A sum of squares for two coupled anharmonic coordinates

(a) A particle in two dimensions has H = −∇² + V with V = 2y⁴ + x²/2 + xy/2 (ħ²/2m = 1). E₀ is its lowest energy. Enclose E₀ between a sum of squares and a Gaussian.
(b) As in (a), with V = 4y⁴ + x²/2 + xy/2.

Bounds are rounded outwards (lower ones down, upper ones up). Gaps and percentages come from the rounded numbers as printed.

(a) For any real vector field W, H = ΣAᵢ†Aᵢ + U with Aᵢ = ∂ᵢ + Wᵢ and U = V + div W − |W|². So E₀ ≥ min U.

W = (3x/5, 3y/5) has div W = 6/5 and |W|² = 9x²/25 + 9y²/25, so
  U = 2y⁴ + 7x²/50 + xy/2 − 9y²/25 + 6/5
    = 2(y² − 6/25)² + (7/50)(x + 25y/14)² + 43y²/280 + 678/625
and E₀ ≥ 678/625 > 1.084.

W = (x/2, y) has div W = 3/2 and |W|² = x²/4 + y², so
  U = 2y⁴ + x²/4 + xy/2 − y² + 3/2
    = 2(y² − 5/16)² + (1/4)(x + y)² + 167/128
and E₀ ≥ 167/128 > 1.304.

W = (2x/3 + y/8, x/8 + 5y/4) has div W = 23/12 and |W|² = 265x²/576 + 23xy/48 + 101y²/64, so
  U = 2y⁴ + 23x²/576 + xy/48 − 101y²/64 + 23/12
    = 2(y² − 105/256)² + (23/576)(x + 6y/23)² + 11y²/184 + 155341/98304
and E₀ ≥ 155341/98304 > 1.580.

Upper bound. Let ψ² be Gaussian with covariance C = [[α, κ], [κ, β]] and mean 0, so that its kinetic energy is tr C⁻¹/4. Here ⟨V⟩ = 6β² + α/2 + κ/2. With α = 3/4, β = 1/4 and κ = 0, E₀ ≤ (1/3 + 1) + (3/8 + 3/8) = 25/12 < 2.084.

So 1.580 ≤ E₀ ≤ 2.084, a gap of 25% of the zero-point energy (2.03). Numerically (uncertified) E₀ ≈ 2.0326. On the same scale the lower bounds 1.084, 1.304 and 1.580 miss it by 47%, 36% and 22%, and the upper by 2.5%.

(b) W = (2x/3, 2y/3) has div W = 4/3 and |W|² = 4x²/9 + 4y²/9, so
  U = 4y⁴ + x²/18 + xy/2 − 4y²/9 + 4/3
    = 4(y² − 2/9)² + (1/18)(x + 9y/2)² + 5y²/24 + 92/81
and E₀ ≥ 92/81 > 1.135.

W = (x/2, 3y/2) has div W = 2 and |W|² = x²/4 + 9y²/4, so
  U = 4y⁴ + x²/4 + xy/2 − 9y²/4 + 2
    = 4(y² − 5/16)² + (1/4)(x + y)² + 103/64
and E₀ ≥ 103/64 > 1.609.

Upper bound. Here ⟨V⟩ = 12β² + α/2 + κ/2. With α = 4/5, β = 1/5 and κ = 0, E₀ ≤ (5/16 + 5/4) + (12/25 + 2/5) = 977/400 < 2.443.

So 1.609 ≤ E₀ ≤ 2.443, a gap of 35% of the zero-point energy (2.38). Numerically (uncertified) E₀ ≈ 2.3833. On the same scale the lower bounds 1.135 and 1.609 miss it by 52% and 33%, and the upper by 2.5%.